Raising a lower bound one operator at a time: one C–C π bond and three empty orbitals of lithium acetylide

Lithium acetylide (C₂HLi, SMILES [Li]C#C, with its heavy atoms numbered from the left). It lies along z. Bond lengths in Å: C2–C3 1.21. We keep 2 electrons in 6 localized RHF/def2-SVP orbitals, and freeze the other 14. Filled in the mean field: 1 = πy(C2–C3). Empty: 2 = sp(Li), 3 = px(Li), 4 = py(Li), 5 = πy*(C2–C3), 6 = outer πy(C2–C3). Outer orbitals lie beyond the valence shells.

Let a_p and b_p remove an up and a down electron from orbital p, and E_pq = a_p†a_q + b_p†b_q. Then H = Σ h_pq E_pq + ½ Σ (pq|rs) (E_pq E_rs − δ_qr E_ps) is defined by these rounded integrals, with h_pq = h_qp and (pq|rs) = (qp|rs) = (rs|pq). Any others are set to zero. That can drop small repulsion integrals, apart from their mean field, which we add to h. With that and the rounding, this H is only a model of the active space. Energies are in millihartree.
h11 = −782, h22 = −241, h33 = −227, h44 = −225, h55 = −413, h66 = 70, h14 = 49, h15 = 4, h16 = 88, h45 = −54, h46 = −30, h56 = 20
(11|11) = 459, (11|22) = 139, (11|33) = 183, (11|44) = 188, (11|55) = 474, (11|66) = 404, (22|22) = 299, (22|33) = 235, (22|44) = 235, (22|55) = 143, (22|66) = 133, (33|33) = 263, (33|44) = 231, (33|55) = 191, (33|66) = 170, (44|44) = 263, (44|55) = 195, (44|66) = 175, (55|55) = 523, (55|66) = 411, (66|66) = 380
(14|14) = 12, (15|15) = 130, (16|16) = 67, (23|23) = 35, (24|24) = 35, (34|34) = 16, (45|45) = 7, (46|46) = 13, (56|56) = 45
(11|14) = −49, (11|15) = −4, (11|16) = −88, (11|46) = 51, (11|56) = 16, (22|14) = 11, (22|15) = 20, (22|16) = −5, (22|45) = −5, (22|46) = −19, (33|14) = 6, (33|15) = 28, (33|16) = −11, (33|46) = −6, (44|14) = 10, (44|15) = 30, (44|16) = −10, (44|45) = −4, (44|46) = −10, (55|14) = −53, (55|15) = 14, (55|16) = −102, (55|45) = −4, (55|46) = 54, (55|56) = 11, (66|14) = −40, (66|15) = −28, (66|16) = −72, (66|45) = 5, (66|46) = 44, (66|56) = 22
(14|15) = 5, (14|16) = 21, (14|46) = −10, (15|16) = 7, (15|45) = −26, (15|56) = −52, (16|46) = −17, (16|56) = −17, (24|26) = −9, (45|56) = 14

E₀ is the lowest energy of this finite-basis H for N↑ = 1 up and N↓ = 1 down electrons. Write u_p = a_p†a_p and d_p = b_p†b_p for the occupations. ⟨H⟩ is linear in the moments, the expectation values of normal-ordered products, which make up the reduced density matrices (RDMs). As H is real, we can take the state to be real, so that a product and its adjoint have the same moment. We also average every state over exchanging up and down, so that ⟨d1⟩ = ⟨u1⟩ and so on. Minimizing ⟨H⟩ over all values of the moments that meet a chosen set of necessary conditions is a semidefinite program, and gives a lower bound (the variational 2-RDM method, or bootstrap).

The N-representability conditions that we impose are:
- Sum rules: ⟨(N↑ − 1)X⟩ = ⟨(N↓ − 1)X⟩ = 0, where X is 1, a_p†a_q or b_p†b_q.
- Box bounds: a product of occupations has a moment between 0 and 1, and any other moment is within ±0.5.
- ⟨A†A⟩ ≥ 0 for each single operator A that is a product of one or two creators or annihilators.
- The square O†O has ⟨O†O⟩ ≥ 0 for every real combination O of the operators in a chosen basis, so that their moment matrix ⟨A†B⟩ is positive semidefinite. It has a block for each way of changing N↑ and N↓, up to exchanging them: a†a (with b†b and 1), a†b, aa, ba, a†a†, a†b†, a and a†. Complete blocks give the P (pair), Q (hole pair) and G (particle–hole) conditions. With only two electrons, P alone would already be exact.

This H is small enough to diagonalize, so we do that first. To make a trial state, we take the main kets of the exact lowest state, and optimize and round their amplitudes. This trial state, which we don't normalize, gives an upper bound. In its kets, pq creates the singlet pair a_p†b_q† + a_q†b_p†, and pp creates a_p†b_p†.
ψ = 200|11⟩ − 32|55⟩ − 7|66⟩ − 4|45⟩ − 3|44⟩ − 3|46⟩ − 2|16⟩
Its energy is U ≈ −1129.105, and its correlation energy, counted from its first ket, is 24. The orbitals hold 1.94, 0.00, 0.00, 0.00, 0.05 and 0.00 electrons, each rounded separately. By the gap we mean U minus the lower bound, and by a gain or loss a rise or fall of the lower bound. We also solve with complete blocks beforehand, and use that bound and E₀ to judge our progress and decide when to stop.

We start with the operators that act only within orbitals {1, 2, 4, 5}:
Block a†a: 1, u1, a1†a2, a1†a4, a1†a5, a2†a1, u2, a2†a4, a2†a5, a4†a1, a4†a2, u4, a4†a5, a5†a1, a5†a2, a5†a4, u5, d1, b1†b2, b1†b4, b1†b5, b2†b1, d2, b2†b4, b2†b5, b4†b1, b4†b2, d4, b4†b5, b5†b1, b5†b2, b5†b4, d5
Block a†b: a1†b1, a1†b2, a1†b4, a1†b5, a2†b1, a2†b2, a2†b4, a2†b5, a4†b1, a4†b2, a4†b4, a4†b5, a5†b1, a5†b2, a5†b4, a5†b5
Block aa: a2a1, a4a1, a5a1, a4a2, a5a2, a5a4
Block ba: b1a1, b2a1, b4a1, b5a1, b1a2, b2a2, b4a2, b5a2, b1a4, b2a4, b4a4, b5a4, b1a5, b2a5, b4a5, b5a5
Block a†a†: a1†a2†, a1†a4†, a1†a5†, a2†a4†, a2†a5†, a4†a5†
Block a†b†: a1†b1†, a1†b2†, a1†b4†, a1†b5†, a2†b1†, a2†b2†, a2†b4†, a2†b5†, a4†b1†, a4†b2†, a4†b4†, a4†b5†, a5†b1†, a5†b2†, a5†b4†, a5†b5†
Block a: all but a3 and a6
Block a†: all but a3† and a6†
The bound is then −3738.

At each step we look for single operators or small groups that would rule out the current minimizer, and shortlist them, mainly by cheap estimates that use ψ. We try each candidate by solving again, and keep the one that raises the bound most per operator. Those that we show or work through are picked afterwards: the winner, and a sample that favours large gains and violations. Choices are made before rounding, and ties or very near ties are broken arbitrarily. Gains, losses and computed bounds follow from the rounded gaps, so a very small gain or loss shows as zero. Moments, matrix entries, weights and other diagnostics are each rounded from unrounded values, so they can disagree in the last digits, or show as zero when small. Numbers are computed in floating point unless they are called proved. Proved bounds are rounded outwards, and the windows between them come from the printed numbers, as do percentages. By the minimizer we mean the optimal moments, taken near their analytic centre if they aren't unique.

The dual solution is a certificate: it writes ⟨H⟩ as the bound plus nonnegative terms, such as weighted squares. A term's slack is its value in ψ, so the slacks add up to the gap and show where the bound, or ψ, falls short. In a tight certificate, an operator's square can therefore have a large weight only if the operator nearly annihilates ψ. A certificate's split into squares isn't unique, so squares that we quote in different places can come from different splits.

Step 1. The gap is 2609. We try 29 candidates, and show 11.
(a) The minimizer has ⟨a4†b6†b5a5⟩ = −0.5 (0.00 in ψ; coefficient 56 in ⟨H⟩, counting every term with this moment), ⟨u4⟩ = 0.00, ⟨u5⟩ = 0.03, ⟨u4u5⟩ = 0 and ⟨u5u6⟩ = 0. For O = a5†a4 + b6†b5,
⟨O†O⟩ = [⟨u4⟩ − ⟨u4u5⟩] + [⟨u5⟩ − ⟨u5u6⟩] + 2⟨a4†b6†b5a5⟩ = 0.00 + 0.03 − 1.00 = −0.97, against 0.03 in ψ.
Adding b6†b5 would constrain ⟨a1†b5†b6a5⟩, ⟨a1†b6†b5a5⟩, ⟨u5a1†a6⟩, ⟨u5a4†a6⟩ and 6 more, whose box-bound terms have slack 104 + 104 + 83 + 54 + 168 = 513. It gains 478.
(b) The minimizer has ⟨u2a1†a6⟩ = −0.5 (0.00 in ψ; coefficient −20 in ⟨H⟩), ⟨d2a1†a6⟩ = −0.5 (0.00 in ψ; coefficient −20 in ⟨H⟩), ⟨u2⟩ = 0, ⟨u6⟩ = 0, ⟨u1u6⟩ = 0 and ⟨u2d2⟩ = 0. For O = a1†a6 + 0.7 u2 + 0.7 d2,
⟨O†O⟩ = [⟨u6⟩ − ⟨u1u6⟩] + 0.98⟨u2⟩ + 1.4⟨u2a1†a6⟩ + 1.4⟨d2a1†a6⟩ + 0.98⟨u2d2⟩ = 0.00 + 0.00 − 0.70 − 0.70 + 0.00 = −1.40, against less than 0.01 in ψ.
Adding a1†a6 would constrain ⟨d2a1†a6⟩, ⟨d4a1†a6⟩, ⟨u5a1†a6⟩, ⟨d5a1†a6⟩ and 11 more, whose box-bound terms have slack 134 + 124 + 83 + 60 + 290 = 691. It gains 677.
(c) For O = b1†b6 + 0.7 u2 + 0.7 d2,
⟨O†O⟩ = [⟨u6⟩ − ⟨u1u6⟩] + 0.98⟨u2⟩ + 1.4⟨d2a1†a6⟩ + 1.4⟨u2a1†a6⟩ + 0.98⟨u2d2⟩ = 0.00 + 0.00 − 0.70 − 0.70 + 0.00 = −1.40, against less than 0.01 in ψ.
Adding b1†b6 would constrain ⟨d2a1†a6⟩, ⟨d4a1†a6⟩, ⟨u5a1†a6⟩, ⟨d5a1†a6⟩ and 11 more, whose box-bound terms have slack 134 + 124 + 83 + 60 + 290 = 691. It gains 677.
Gains from other candidates: u3 → 360; a5†a6 → 563; a6†a4 → 476; b5†b6 → 563; a1†b6 → 437; b6a4 → 311; b1a6 → 286; a6†b1† → 408.
We keep a1†a6, which moves an electron from outer πy(C2–C3) to πy(C2–C3). Since a1†a6 takes an electron from the nearly empty outer πy(C2–C3), it nearly annihilates ψ, and its square averages to only 0.0015 there. The new certificate has a1†a6 in the square of a1†a6 + 0.08 d2 − 0.05 u5 + 0.08 + …, with weight 1631, and its cross terms with a1†a6 supply −156 of the coefficient −200 of ⟨u5a1†a6⟩ in ⟨H⟩.

Step 2. The gap is 1932. We try 30 candidates, and show 8.
(a) The minimizer has ⟨d6a1†a6⟩ = 0.5 (0.00 in ψ; coefficient −288 in ⟨H⟩) and ⟨a1†b6†b5a5⟩ = 0.5 (0.00 in ψ; coefficient −208 in ⟨H⟩). For A = a1†b6†, B = a6†b1†, C = a5†b5† and D = a6†b6†,
⟨A†A⟩ = 1 − ⟨u1⟩ − ⟨u6⟩ + ⟨u1d6⟩ = 0.03
⟨A†B⟩ = ⟨a1†b6†b1a6⟩ = −0.5, ⟨B†B⟩ = 1 − ⟨u1⟩ − ⟨u6⟩ + ⟨u1d6⟩ = 0.03
⟨A†C⟩ = ⟨a1†b6†b5a5⟩ = 0.5, ⟨B†C⟩ = ⟨a1†b6†b5a5⟩ = 0.5, ⟨C†C⟩ = 1 − 2⟨u5⟩ + ⟨u5d5⟩ = 0.97
⟨A†D⟩ = −⟨a1†a6⟩ + ⟨d6a1†a6⟩ = 0.50, ⟨B†D⟩ = −⟨a1†a6⟩ + ⟨d6a1†a6⟩ = 0.50, ⟨C†D⟩ = ⟨a5†b5†b6a6⟩ = −0.5, ⟨D†D⟩ = 1 − 2⟨u6⟩ + ⟨u6d6⟩ = 1.00
So O = A + B − 0.6C − 0.6D has ⟨O†O⟩ = −3.0, against 0.74 in ψ.
Adding a1†b6†, a6†b1† and a6†b6† would constrain ⟨d1a4†a6⟩, ⟨a1†b6†b5a5⟩, ⟨a1†b6†b1a6⟩, ⟨a1†b1†b6a6⟩ and 6 more, whose box-bound terms have slack 114 + 104 + 67 + 62 + 178 = 525. They gain 417, and separately they gain 102, 102 and 136.
(b) The minimizer has ⟨d3a1†a6⟩ = −0.5 (0.00 in ψ; coefficient −44 in ⟨H⟩), ⟨u3a4†a5⟩ = 0.5 (0.00 in ψ; coefficient 0 in ⟨H⟩), ⟨u3⟩ = 0, ⟨u4⟩ = 0.00, ⟨u6⟩ = 0.00, ⟨u1u6⟩ = 0, ⟨u4u5⟩ = 0 and ⟨a1†b4†b5a6⟩ = 0. For O = d3 + 0.7 a1†a6 − 0.7 b5†b4,
⟨O†O⟩ = ⟨u3⟩ + 0.49[⟨u6⟩ − ⟨u1u6⟩] + 0.49[⟨u4⟩ − ⟨u4u5⟩] + 1.4⟨d3a1†a6⟩ − 1.4⟨u3a4†a5⟩ − 0.98⟨a1†b4†b5a6⟩ = 0.00 + 0.00 + 0.00 − 0.70 − 0.70 + 0.00 = −1.40, against less than 0.01 in ψ.
Adding d3 would constrain ⟨d3a1†a6⟩, ⟨d3a1†a4⟩, ⟨d3a1†a5⟩, ⟨u3a1†a5⟩ and 3 more, whose box-bound terms have slack 122 + 92 + 63 + 39 + 39 = 355. It gains 482.
Gains from other candidates: a4†a6 → 464; b6†b5 → 448; d6 → 482; a5†b6 → 131; a6†b6 → 193; b6a6 → 187.
We keep d3, which counts the down electrons in px(Li).

In tables, O combines the new operators, and perhaps some already in the basis, so that its square has a negative average at the minimizer.

Step 3. The gap is 1450. We try 31 candidates, and show 6.
Slack in each block or other part of the certificate, leaving out any that rounds to zero: box bounds 1448, a†a 2.
Terms with most slack, taking at most one from each block: 240(0.5 + ⟨d5a4†a6⟩) has 120; 228(0.5 + ⟨d1a4†a6⟩) has 114; 208(0.5 − ⟨a1†b5†b6a5⟩) has 104.
The off-diagonal moments that lower the minimizer's energy most, relative to ψ, are ⟨d5a4†a6⟩ = −0.5 (0.00 in ψ; coefficient 216 in ⟨H⟩), ⟨a1†b5†b6a5⟩ = 0.5 (0.00 in ψ; coefficient −208 in ⟨H⟩) and ⟨a1†b6†b5a5⟩ = 0.5 (0.00 in ψ; coefficient −208 in ⟨H⟩).
The minimizer has ⟨a5†a6⟩ = −0.50 (0.00 in ψ; coefficient 80 in ⟨H⟩), ⟨d4a4†a6⟩ = 0.5 (0.00 in ψ; coefficient −40 in ⟨H⟩), ⟨u4a5†a6⟩ = 0.17 (0.00 in ψ; coefficient 0 in ⟨H⟩), ⟨u4⟩ = 0.00, ⟨u5⟩ = 0.03, ⟨u6⟩ = 0.00, ⟨u4u5⟩ = 0, ⟨u4u6⟩ = 0 and ⟨d4a4†a5⟩ = 0.00. For O = b4†b6 + 0.8 b4†b5 − 0.6 u4,
⟨O†O⟩ = [⟨u6⟩ − ⟨u4u6⟩] + 0.64[⟨u5⟩ − ⟨u4u5⟩] + 0.36⟨u4⟩ + 1.6[⟨a5†a6⟩ − ⟨u4a5†a6⟩] − 1.2⟨d4a4†a6⟩ − 0.96⟨d4a4†a5⟩ = 0.00 + 0.02 + 0.00 − 1.07 − 0.60 + 0.00 = −1.65, against 0.02 in ψ.
Adding b4†b6 would constrain ⟨d5a4†a6⟩, ⟨d1a4†a6⟩, ⟨u5a4†a6⟩, ⟨a1†b6†b4a6⟩ and 5 more, whose box-bound terms have slack 120 + 114 + 92 + 34 + 82 = 442. It gains 441.
Other candidates:
add | O | ⟨O†O⟩ | in ψ | gain
a4†a6 | a4†a6 + 0.8 a4†a5 − 0.6 d4 | −1.6 | 0.02 | 507
b6†b5 | b6†b5 − 0.7 a1†a6 + 0.7 a5†a4 | −1.4 | 0.03 | 484
a6†b1 | a4†b4 + a5†b5 + 0.7 a6†b1 | −0.92 | 0.48 | 118
b6a5 | b5a1 − b6a5 | −1.0 | 0 | 274
b5a6 | b1a5 − b5a6 | −1.0 | 0 | 274
We keep a4†a6, which moves an electron from outer πy(C2–C3) to py(Li). Since a4†a6 takes an electron from the nearly empty outer πy(C2–C3), it nearly annihilates ψ, and its square averages to only 0.0015 there. The new certificate has a4†a6 in the square of a1†a6 − 0.79 a4†a6 + 0.26 d2 + 0.25 + …, with weight 617.

Step 4. The gap is 943. We try 29 candidates, and show 8.
(a) The minimizer has ⟨a1†b5†b6a6⟩ = 0.5 (0.00 in ψ; coefficient −68 in ⟨H⟩), ⟨u1⟩ = 0.97, ⟨u5⟩ = 0.03, ⟨u6⟩ = 0.00, ⟨u1d5⟩ = 0.00, ⟨u6d6⟩ = 0 and ⟨a1†b5†b1a5⟩ = 0.00. For O = a1†b5† + a5†b1† − 0.7 a6†b6†,
⟨O†O⟩ = 2[1 − ⟨u1⟩ − ⟨u5⟩ + ⟨u1d5⟩] + 0.49[1 − 2⟨u6⟩ + ⟨u6d6⟩] + 2⟨a1†b5†b1a5⟩ − 2.8⟨a1†b5†b6a6⟩ = 0.00 + 0.49 + 0.00 − 1.40 = −0.91, against 0.49 in ψ.
Adding a6†b6† would constrain ⟨a1†b1†b6a6⟩, ⟨a5†b5†b6a6⟩, ⟨a1†b4†b6a6⟩, ⟨a1†b5†b6a6⟩ and ⟨a4†b4†b6a6⟩, whose box-bound terms have slack 62 + 45 + 34 + 34 + 13 = 188. It gains 134.
(b) The minimizer has ⟨a1†b6†b5a6⟩ = 0.5 (0.00 in ψ; coefficient −68 in ⟨H⟩), ⟨u1u6⟩ = 0 and ⟨u5u6⟩ = 0. For O = a1†a6 − b5†b6,
⟨O†O⟩ = [⟨u6⟩ − ⟨u1u6⟩] + [⟨u6⟩ − ⟨u5u6⟩] − 2⟨a1†b6†b5a6⟩ = 0.00 + 0.00 − 1.00 = −1.00, against less than 0.01 in ψ.
Adding b5†b6 would constrain ⟨a1†b5†b6a5⟩, ⟨a1†b6†b5a5⟩, ⟨u1a5†a6⟩, ⟨a1†b6†b5a6⟩ and 4 more, whose box-bound terms have slack 104 + 104 + 58 + 34 + 110 = 410. It gains 409.
(c) The minimizer has ⟨a4†b5†b6a5⟩ = −0.5 (0.00 in ψ; coefficient 56 in ⟨H⟩), ⟨u2a5†a6⟩ = 0.50 (0.00 in ψ; coefficient 0 in ⟨H⟩), ⟨u2⟩ = 0, ⟨u4⟩ = 0.00, ⟨u4u5⟩ = 0 and ⟨d2a4†a5⟩ = 0. For O = a5†a6 − 0.7 u2 + 0.7 b5†b4,
⟨O†O⟩ = [⟨u6⟩ − ⟨u5u6⟩] + 0.49⟨u2⟩ + 0.49[⟨u4⟩ − ⟨u4u5⟩] − 1.4⟨u2a5†a6⟩ + 1.4⟨a4†b5†b6a5⟩ − 0.98⟨d2a4†a5⟩ = 0.00 + 0.00 + 0.00 − 0.70 − 0.70 + 0.00 = −1.40, against less than 0.01 in ψ.
Adding a5†a6 would constrain ⟨a1†b5†b6a5⟩, ⟨a1†b6†b5a5⟩, ⟨u1a5†a6⟩, ⟨d1a5†a6⟩ and 3 more, whose box-bound terms have slack 104 + 104 + 58 + 32 + 78 = 376. It gains 419.
Gains from other candidates: a6†a5, b5†b6 and b6†b5 → 576; b6†b1 → 98; b6†b5 → 394; b5a6 → 154; b6a6 → 187.
We keep a5†a6, which moves an electron from outer πy(C2–C3) to πy*(C2–C3).

Step 5. The gap is 524. We try 29 candidates, and show 9.
Slack by part: box bounds 520, a†a 4.
Terms with most slack: 134(0.5 + ⟨a1†b6†b1a6⟩) has 67; 134(0.5 + ⟨a1†b1†b6a6⟩) has 62.
(a) The minimizer has ⟨a1†b6†b4a6⟩ = 0.5 (0.00 in ψ; coefficient −68 in ⟨H⟩), ⟨u4⟩ = 0.00, ⟨u6⟩ = 0.00, ⟨u1d4⟩ = 0.00 and ⟨u6d6⟩ = 0. For O = a1†b4 + a6†b6,
⟨O†O⟩ = [⟨u4⟩ − ⟨u1d4⟩] + [⟨u6⟩ − ⟨u6d6⟩] − 2⟨a1†b6†b4a6⟩ = 0.00 + 0.00 − 1.00 = −1.00, against less than 0.01 in ψ.
Adding a6†b6 would constrain ⟨a1†b6†b1a6⟩, ⟨a5†b6†b5a6⟩, ⟨a1†b6†b5a6⟩, ⟨a1†b6†b4a6⟩ and ⟨a4†b6†b4a6⟩, whose box-bound terms have slack 67 + 45 + 34 + 34 + 13 = 193. It gains 192.
(b) The minimizer has ⟨a1†b5†b6a6⟩ = 0.5 (0.00 in ψ; coefficient −68 in ⟨H⟩), ⟨u1⟩ = 0.97, ⟨u5⟩ = 0.02, ⟨u1d5⟩ = 0.00 and ⟨a1†b5†b1a5⟩ = 0.00. For O = a1†b5† + a5†b1† − 0.7 a6†b6†,
⟨O†O⟩ = 2[1 − ⟨u1⟩ − ⟨u5⟩ + ⟨u1d5⟩] + 0.49[1 − 2⟨u6⟩ + ⟨u6d6⟩] + 2⟨a1†b5†b1a5⟩ − 2.8⟨a1†b5†b6a6⟩ = 0.02 + 0.49 + 0.00 − 1.40 = −0.89, against 0.49 in ψ.
Adding a6†b6† would constrain ⟨a1†b1†b6a6⟩, ⟨a5†b5†b6a6⟩, ⟨a1†b4†b6a6⟩, ⟨a1†b5†b6a6⟩ and ⟨a4†b4†b6a6⟩, whose box-bound terms have slack 62 + 45 + 34 + 34 + 13 = 188. It gains 125.
Gains from other candidates: b1†b6 → 135; b4†b6 → 47; b6†b4 → 47; a6†b4 → 18; b6a6 → 183; a1†b6†, a4†b6† and a6†b1† → 87; a1†b6† and a6†b1† → 62.
We keep a6†b6, which flips the spin in outer πy(C2–C3).

Step 6. The gap is 332. We try 30 candidates, and show 11.
Slack by part: box bounds 327, a†a 5.
Terms with most slack: 134(0.5 + ⟨a1†b1†b6a6⟩) has 62; 90(0.5 + ⟨a5†b5†b6a6⟩) has 45.
(a) The minimizer has ⟨a1†b5†b6a6⟩ = 0.5 (0.00 in ψ; coefficient −68 in ⟨H⟩), ⟨u1⟩ = 0.97, ⟨u5⟩ = 0.02, ⟨u6⟩ = 0.01, ⟨u1d5⟩ = 0.00, ⟨u6d6⟩ = 0 and ⟨a1†b5†b1a5⟩ = 0.00. For O = a1†b5† + a5†b1† − 0.7 a6†b6†,
⟨O†O⟩ = 2[1 − ⟨u1⟩ − ⟨u5⟩ + ⟨u1d5⟩] + 0.49[1 − 2⟨u6⟩ + ⟨u6d6⟩] + 2⟨a1†b5†b1a5⟩ − 2.8⟨a1†b5†b6a6⟩ = 0.02 + 0.48 + 0.00 − 1.40 = −0.90, against 0.49 in ψ.
Adding a6†b6† would constrain ⟨a1†b1†b6a6⟩, ⟨a5†b5†b6a6⟩, ⟨a1†b4†b6a6⟩, ⟨a1†b5†b6a6⟩ and ⟨a4†b4†b6a6⟩, whose box-bound terms have slack 62 + 45 + 34 + 34 + 13 = 188. It gains 125.
(b) For O = b6a6 − 0.7 b5a1 − 0.7 b1a5,
⟨O†O⟩ = ⟨u6d6⟩ + 0.98⟨u1d5⟩ − 2.8⟨a1†b5†b6a6⟩ + 0.98⟨a1†b5†b1a5⟩ = 0.00 + 0.00 − 1.40 + 0.00 = −1.40, against less than 0.01 in ψ.
Adding b6a6 would constrain ⟨a1†b1†b6a6⟩, ⟨a5†b5†b6a6⟩, ⟨a1†b4†b6a6⟩, ⟨a1†b5†b6a6⟩ and ⟨a4†b4†b6a6⟩, whose box-bound terms have slack 62 + 45 + 34 + 34 + 13 = 188. It gains 184.
(c) The minimizer has ⟨a1†b1†b6a6⟩ = −0.5 (−0.03 in ψ; coefficient 134 in ⟨H⟩) and ⟨u1u6⟩ = 0. For O = a1†a6 + 0.4 b6†b1,
⟨O†O⟩ = [⟨u6⟩ − ⟨u1u6⟩] + 0.16[⟨u1⟩ − ⟨u1u6⟩] + 0.8⟨a1†b1†b6a6⟩ = 0.01 + 0.16 − 0.40 = −0.23, against 0.13 in ψ.
Adding b6†b1 would constrain ⟨a1†b1†b6a6⟩, ⟨a1†b4†b6a6⟩ and ⟨a1†b5†b6a6⟩, whose box-bound terms have slack 62 + 34 + 34 = 130. It gains 126.
Gains from other candidates: a3†a2, b2†b3 and b3†b2 → 70; b2†b6 → 36; a1†b6 → 2; a1†b6, a6†b4 and a6†b5 → 88; a3†b3 → 51; a6†b4 → 18; b2a6 → 18; b5a6 → 2.
We keep b6a6, which takes a pair from outer πy(C2–C3).

Step 7. The gap is 148.0. We try 31 candidates, and show 9.
Slack by part: box bounds 138, a†a 7, ba 3.
Terms with most slack: 70(0.5 + ⟨a2†b3†b2a3⟩) has 35; 70(0.5 + ⟨a2†b2†b3a3⟩) has 35; 36(0.5 − ⟨a2†b4†b2a6⟩) has 18.
(a) The minimizer has ⟨a1†b5†b6a5⟩ = 0.07 (0.00 in ψ; coefficient −208 in ⟨H⟩), ⟨u1d5⟩ = 0.01 and ⟨u5d6⟩ = 0. For O = b1a5 − b5a6,
⟨O†O⟩ = ⟨u1d5⟩ + ⟨u5d6⟩ − 2⟨a1†b5†b6a5⟩ = 0.010 + 0.000 − 0.140 = −0.130, against 0 in ψ.
Adding b5a6 gains 4.9.
(b) The minimizer has ⟨a2†b2†b3a3⟩ = −0.5 (0.00 in ψ; coefficient 70 in ⟨H⟩), ⟨u2d2⟩ = 0 and ⟨u3d3⟩ = 0. For O = b2a2 + b3a3,
⟨O†O⟩ = ⟨u2d2⟩ + ⟨u3d3⟩ + 2⟨a2†b2†b3a3⟩ = 0.00 + 0.00 − 1.00 = −1.00, against 0 in ψ.
Adding b3a3 would constrain ⟨a2†b2†b3a3⟩ and ⟨a3†b3†b4a4⟩, whose box-bound terms have slack 35 + 16 = 51. It gains 51.0.
(c) The minimizer has ⟨a2†b4†b2a6⟩ = 0.5 (0.00 in ψ; coefficient −36 in ⟨H⟩), ⟨u2⟩ = 0, ⟨u2u4⟩ = 0 and ⟨u2u6⟩ = 0. For O = a6†a2 − b4†b2,
⟨O†O⟩ = [⟨u2⟩ − ⟨u2u6⟩] + [⟨u2⟩ − ⟨u2u4⟩] − 2⟨a2†b4†b2a6⟩ = 0.00 + 0.00 − 1.00 = −1.00, against 0 in ψ.
Adding a6†a2 would constrain ⟨a2†b4†b2a6⟩ and ⟨a2†b2†b6a4⟩, whose box-bound terms have slack 18 + 18 = 36. It gains 36.0.
Gains from other candidates: a2†a3, a3†a2 and b3†b2 → 70.0; a3†a2 and b3†b2 → 35.0; b6†b2 → 36.0; b6†b5 → 5.4; a3†b3 → 50.9; a4†b6†, a6†b4† and a6†b6† → 2.2.
We keep b3a3, which takes a pair from px(Li).

Step 8. The gap is 97.0. We try 29 candidates, and show 6.
Off the diagonal, the energy is lowered most by ⟨a2†b3†b2a3⟩ = −0.5 (0.00 in ψ; coefficient 70 in ⟨H⟩), ⟨a2†b4†b2a6⟩ = 0.5 (0.00 in ψ; coefficient −36 in ⟨H⟩), ⟨a2†b2†b6a4⟩ = 0.5 (0.00 in ψ; coefficient −36 in ⟨H⟩) and ⟨a3†b4†b3a4⟩ = −0.5 (0.00 in ψ; coefficient 32 in ⟨H⟩).
add | O | ⟨O†O⟩ | in ψ | gain
a6†a2 | a6†a2 − b4†b2 | −1.0 | 0 | 36.0
a6†a4 | a6†a4 − b1†b4 | −0.071 | 0.0017 | 1.5
b6†b2 | a4†a2 − b6†b2 | −1.0 | 0 | 36.0
a3†b3 | a2†b2 − a3†b3 | −1.0 | 0 | 50.9
b2a6 | b4a2 − b2a6 | −1.0 | 0 | 18.0
a4†b6†, a6†b4†, a6†b6† | a1†b1† − 0.2 a2†b2† + 0.2 a4†b6† + 0.2 a6†b4† + 0.1 a6†b6† | −0.027 | 0.14 | 2.2
We keep a3†b3, which flips the spin in px(Li).

Step 9. The gap is 46.1. We try 29 candidates, and show 7.
Terms with most slack: 36(0.5 − ⟨a2†b4†b2a6⟩) has 18; 36(0.5 − ⟨a2†b2†b6a4⟩) has 18; the square of a1†a6 − 0.52 a4†a6 + 0.43 d2 + 0.39 d4 + … with weight 330 has 5.
Off the diagonal, the energy is lowered most by ⟨a2†b4†b2a6⟩ = 0.5 (0.00 in ψ; coefficient −36 in ⟨H⟩), ⟨a2†b2†b6a4⟩ = 0.5 (0.00 in ψ; coefficient −36 in ⟨H⟩), ⟨a1†b5†b6a5⟩ = 0.07 (0.00 in ψ; coefficient −208 in ⟨H⟩) and ⟨a1†b1†b6a6⟩ = −0.11 (−0.03 in ψ; coefficient 134 in ⟨H⟩).
add | O | ⟨O†O⟩ | in ψ | gain
a2†a6 | a2†a6 − b4†b2 | −1.0 | <0.01 | 35.9
a6†a2 | a6†a2 − b4†b2 | −1.0 | 0 | 36.0
b6†b2 | a4†a2 − b6†b2 | −1.0 | 0 | 36.0
a6†b4 | a2†b2 + a6†b4 | −1.0 | <0.01 | 18.9
b6a5 | b5a1 − b6a5 | −0.14 | 0 | 5.0
b2a6 | b4a2 − b2a6 | −1.0 | 0 | 18.0
b4a6 | b2a2 − b4a6 | −1.0 | <0.01 | 23.6
We keep a6†a2, which moves an electron from sp(Li) to outer πy(C2–C3).

Step 10. The gap is 10.06. We try 29 candidates, and show 10.
(a) The minimizer has ⟨a1†b5†b6a5⟩ = 0.074 (0.00 in ψ; coefficient −208 in ⟨H⟩), ⟨u5⟩ = 0.02, ⟨u6⟩ = 0.01, ⟨u1d6⟩ = 0.00 and ⟨u5d5⟩ = 0.01. For O = a1†b6 + a5†b5,
⟨O†O⟩ = [⟨u6⟩ − ⟨u1d6⟩] + [⟨u5⟩ − ⟨u5d5⟩] − 2⟨a1†b5†b6a5⟩ = 0.010 + 0.010 − 0.148 = −0.128, against 0.002 in ψ.
Adding a1†b6 gains 4.98.
(b) The minimizer has ⟨a1†b4†b6a4⟩ = 0.038 (0.00 in ψ; coefficient −40 in ⟨H⟩), ⟨u1d4⟩ = 0.00 and ⟨u4d6⟩ = 0.00. For O = b4a1 − b6a4,
⟨O†O⟩ = ⟨u1d4⟩ + ⟨u4d6⟩ − 2⟨a1†b4†b6a4⟩ = 0.000 + 0.000 − 0.076 = −0.076, against 0.0002 in ψ.
Adding b6a4 gains 5.55.
(c) For O = b1a4 − b4a6,
⟨O†O⟩ = ⟨u1d4⟩ + ⟨u4d6⟩ − 2⟨a1†b4†b6a4⟩ = 0.000 + 0.000 − 0.076 = −0.076, against 0.0002 in ψ.
Adding b4a6 gains 5.55.
Gains from other candidates: b6†b1 → 4.91; b6†b4 → 1.95; b6†b5 → 5.42; a6a1 → 1.26; b6a5 → 4.91; b5a6 → 4.91; a4†b6†, a6†b4† and a6†b6† → 1.35.
We keep b6a4, which takes a pair from py(Li) and outer πy(C2–C3). The new certificate has b6a4 in the square of b6a4 + 0.22 b1a4 − 0.14 b4a4 + 0.05 b1a1 + …, with weight 808, and its cross terms with b6a4 supply 73 of the coefficient 84 of ⟨a1†b1†b6a4⟩ in ⟨H⟩.

Step 11. The gap is 4.51. We try 24 candidates, and show 6.
Terms with most slack: the square of b6a6 + 0.33 b6a4 + 0.11 b1a1 + 0.07 b1a4 + … with weight 618 has 1.9; the square of a5†a6 − 0.9 a1†a5 − 0.45 a1†a6 − 0.44 d2 + … with weight 395 has 1.2.
add | O | ⟨O†O⟩ | in ψ | gain
b6†b4 | d3 − 0.9 b6†b4 | −0.0077 | 0.00067 | 1.53
b6†b5 | a1†a5 − b6†b5 | −0.059 | 0.051 | 3.11
a1†b6 | a1†b6 + a5†b5 | −0.085 | 0.0018 | 2.55
b6a5 | b5a1 − b6a5 | −0.094 | 0 | 3.05
b4a6 | b6a4 + b4a6 + 0.07 b1a1 | −0.0027 | 0.0016 | 0.27
b5a6 | b1a5 − b5a6 | −0.094 | 0 | 3.05
We keep b6†b5, which moves an electron from πy*(C2–C3) to outer πy(C2–C3).

Step 12. The gap is 1.397. We try 29 candidates, and show 10.
Terms with most slack: the square of d2 + 0.87 a1†a6 + 0.84 d3 + 0.73 + … with weight 183 has 0.56; the square of b6a6 + 0.9 b6a4 + 0.81 b5a5 + 0.32 b1a4 + … with weight 248 has 0.12.
add | O | ⟨O†O⟩ | in ψ | gain
u3 | u3 − 0.6 a4†a6 | −0.0015 | 0.00054 | 0.656
a6†a1 | d3 + 0.9 b1†b4 − 0.2 a4†a6 + 0.02 a5†a1 + 0.02 a6†a1 + 0.01 a4†a1 | −0.00020 | 0.00010 | 0.115
a6†a1, b1†b6, b6†b4 | d3 − 0.7 b6†b4 + 0.4 b1†b6 + 0.02 a6†a1 | −0.0028 | 0.00049 | 1.060
u6 | u1 + u4 + u5 + 0.9 u6 + 0.8 a4†a6 − 1 | −0.0016 | 0.0010 | 0.656
b4†b6 | d3 − 0.6 b4†b6 | −0.0015 | 0.00054 | 0.447
b6†b1 | a1†a6 + 0.9 a1†a4 + 0.07 b6†b1 + 0.04 b4†b1 + 0.03 b5†b1 | −0.0026 | 0.00082 | 0.716
a6a5 | a5a4 − a6a5 | −0.0038 | 0 | 0.697
b6a5 | b6a5 − 0.9 b5a1 | −0.0059 | 0 | 0.833
b4a6 | b6a4 + b4a6 + 0.05 b1a1 | −0.00094 | 0.00039 | 0.071
b5a6 | b5a6 − 0.9 b1a5 | −0.0059 | 0 | 0.833
We keep b6a5, which takes a pair from πy*(C2–C3) and outer πy(C2–C3).

Step 13. The gap is 0.564. We try 29 candidates, and show 11.
Slack by part: a†a 0.46, a†b 0.05, ba 0.05.
(a) The minimizer has ⟨d1a4†a6⟩ = −0.0010 (0.0000 in ψ; coefficient 204 in ⟨H⟩), ⟨u1d4⟩ = 0.0000 and ⟨u1d6⟩ = 0. For O = b4a1 + b6a1,
⟨O†O⟩ = ⟨u1d4⟩ + ⟨u1d6⟩ + 2⟨d1a4†a6⟩ = 0.00000 + 0.00000 − 0.00200 = −0.00200, against 0.00010 in ψ.
Adding b6a1 gains 0.408.
(b) For O = b1a4 + b1a6,
⟨O†O⟩ = ⟨u1d4⟩ + ⟨u1d6⟩ + 2⟨d1a4†a6⟩ = 0.00000 + 0.00000 − 0.00200 = −0.00200, against 0.00010 in ψ.
Adding b1a6 gains 0.408.
Gains from other candidates: u6 → 0.231; b4†b6 → 0.225; b6†b1 → 0.342; a6†b2 → 0.019; a6a1 → 0.111; a6a5 → 0.241; b6a1 and b1a6 → 0.457; b6a2 → 0.019; b2a6 → 0.019.
We keep b6a1, which takes a pair from πy(C2–C3) and outer πy(C2–C3). The new certificate has b6a1 in the square of b6a1 − 0.46 b5a5 + 0.28 b4a1 − 0.06 b1a1 + …, with weight 669, and its cross terms with b6a1 supply −84 of the coefficient −352 of ⟨d1a1†a6⟩ in ⟨H⟩.

With 13 operators added, the bound is −1129.261 and the gap is 0.156. We stop here, because little is left to gain in this way.

Gains from completing one block: a†a → 0.118; a†b → 0.118; aa → 0.052; ba → 0.118; a†a† → 0.000; a†b† → 0.000.
Completing every block, which gives all of P, Q and G, would leave a gap of 0.038. Adding the T1 and T2 conditions as well, ⟨O†O + OO†⟩ ≥ 0 for every cubic O, would leave 0.038.

To see which of the first 12 choices still matter, we take each out of the final basis in turn:
operators | gain when added | loss if removed now
a1†a6 | 677 | 70.8
d3 | 482 | 0.578
a4†a6 | 507 | 28.99
a5†a6 | 419 | 0.106
a6†b6 | 192 | 192.9
b6a6 | 184 | 112.0
b3a3 | 51.0 | 51.0
a3†b3 | 50.9 | 50.9
a6†a2 | 36.0 | 17.99
b6a4 | 5.55 | 3.53
b6†b5 | 3.11 | 0.056
b6a5 | 0.833 | 0.717

The sum-of-squares certificate for the conditions that we chose, rounded to rational numbers and verified in exact arithmetic, proves E₀ ≥ −1129.262. These are some of its main squares:
weight | operator | slack
908 | b6a6 + 0.18 b5a5 + 0.07 b1a1 + 0.06 b6a1 + … | 0.003
873 | d3 + 0.83 d2 + 0.27 d1 + 0.21 a1†a6 + … | 0.059
665 | b6a1 − 0.48 b5a5 + 0.29 b4a1 − 0.11 b5a4 + … | 0.001
569 | a5†a6 + 0.4 b1†b5 − 0.23 b6†b5 + 0.2 a1†a5 + … | 0.010
404 | b5a5 − 0.2 b5a4 − 0.2 b4a5 + 0.15 b1a1 + … | 0.001
177 | a1†a4 + 0.79 u5 − 0.77 d5 − 0.55 a1†a6 + … | 0.018
To see why b6a6 and b1a1 go together, note that b6a6|66⟩ = b1a1|11⟩. These kets have amplitudes −7 and 200 in ψ, so they cancel in b6a6 + 0.035 b1a1. Its square averages to 0 in ψ, against 0.0012 for b6a6 alone.
Note that b5a5|55⟩ = b1a1|11⟩. These kets have amplitudes −32 and 200 in ψ, so they cancel in b5a5 + 0.16 b1a1. Its square averages to 0 in ψ, against 0.025 for b5a5 alone.

With the trial state, we have proved −1129.262 ≤ E₀ ≤ −1129.104, a window of 0.158, or 0.66% of ψ's correlation energy. Our earlier diagonalization gave E₀ ≈ −1129.142, so the lower bound is off by 0.120 and the upper by 0.038.